Stability against breakup of charges (−3, −1, +1, +3) of masses (10, 3, 2, 1)

Four point charges move in continuous three-dimensional space, with H = Σ pᵢ²/2mᵢ + Σᵢ<ⱼ qᵢqⱼ/rᵢⱼ and ħ = 1. Particles 1 to 4 have charges −3, −1, +1, +3 and masses 10, 3, 2, 1. E is the bottom of the spectrum, at zero total momentum. Labels such as 13 name groups of particles. Is there a bound state, and by how much?

All bounds are rounded outwards (lower ones down, upper ones up). Percentages come from the printed numbers and, except the first trial function's, are rounded down.

By the HVZ theorem the continuum starts at the lowest breakup into two fragments. A trial energy proves binding only against lower bounds on those. A fragment with no attraction counts as 0, and a pair with attraction −g/r and ν = 1/mᵢ + 1/mⱼ has −g²/(2ν). Triples are bounded below by a verified local energy (Barta) or by their pairs. Upper bounds come from Gaussians or from their own breakups. Rounded outwards:
13: g = 3, ν = 0.6, energy −7.5
14: g = 9, ν = 1.1, energy [−36.81819, −36.81818]
23: g = 1, ν = 5/6, energy −0.6
24: g = 3, ν = 4/3, energy −3.375
123: [−7.51032, −7.50000], not shown to be below its pair 13
124: [−36.87072, −36.81818], not shown to be below its pair 14
134: [−36.86624, −36.81818], not shown to be below its pair 14
234: [−3.37980, −3.37500], not shown to be below its pair 24

The breakups are:
fragments | their charges | energy
14 + 23 | 0, 0 | [−37.41819, −37.41818]
134 + 2 | +1, −1 | [−36.86624, −36.81818]
124 + 3 | −1, +1 | [−36.87072, −36.81818]
13 + 24 | −2, +2 | −10.875
123 + 4 | −3, +3 | [−7.51032, −7.50000]
234 + 1 | +3, −3 | [−3.37980, −3.37500]
12 + 34 | −4, +4 | 0
The lowest is 14 + 23.

A first trial function is exp(−Σ aᵢⱼrᵢⱼ²), with a₁₃ = 0.048, a₁₄ = 19, a₂₃ = 0.40, a₂₄ = 0.0097 and the rest zero. Its kinetic energy is (3/2)Σaν ≈ (3/2)(0.048 × 0.6 + 19 × 1.1 + 0.40 × 5/6 + 0.0097 × 4/3) ≈ 31.9. Each ⟨1/r⟩ is √(8/(πΩ)), where Ω is the pair's resistance in a network of conductances aᵢⱼ: Ω₁₂ = 19.03, Ω₁₃ = 17.40, Ω₁₄ = 0.05261, Ω₂₃ = 2.451, Ω₂₄ = 19.06, Ω₃₄ = 17.44. The potential energy is 3 × 0.3658 − 3 × 0.3826 − 9 × 6.957 − 1.019 − 3 × 0.3655 + 3 × 0.3821 ≈ −63.6. The total, about −31.7, is 15% short of −37.41819.

Sums of such Gaussians, with every aᵢⱼ locally optimized as a random search adds terms, under a growing cap on their widths, give in ball arithmetic the upper bounds U. Margins are relative, and rounded down.
Gaussians | U | margin below −37.41819 | seconds
1 | −31.759 | −15.2% | 0.09
3 | −37.103 | −0.843% | 0.3
8 | −37.381 | −0.0994% | 0.8
20 | −37.41651 | −0.00449% | 1.8
60 | −37.41792 | −7.22×10⁻⁴% | 3.9
200 | −37.41810 | −2.41×10⁻⁴% | 13

The best U stays 8.0×10⁻⁵ above the fragments' upper bound, with ⟨r₃₄⟩ = 64 in the last trial state. So no binding is found, though these bounds don't exclude it. A separate splitting of H into triples gives E ≥ −37.59, so the binding energy is at most 0.172.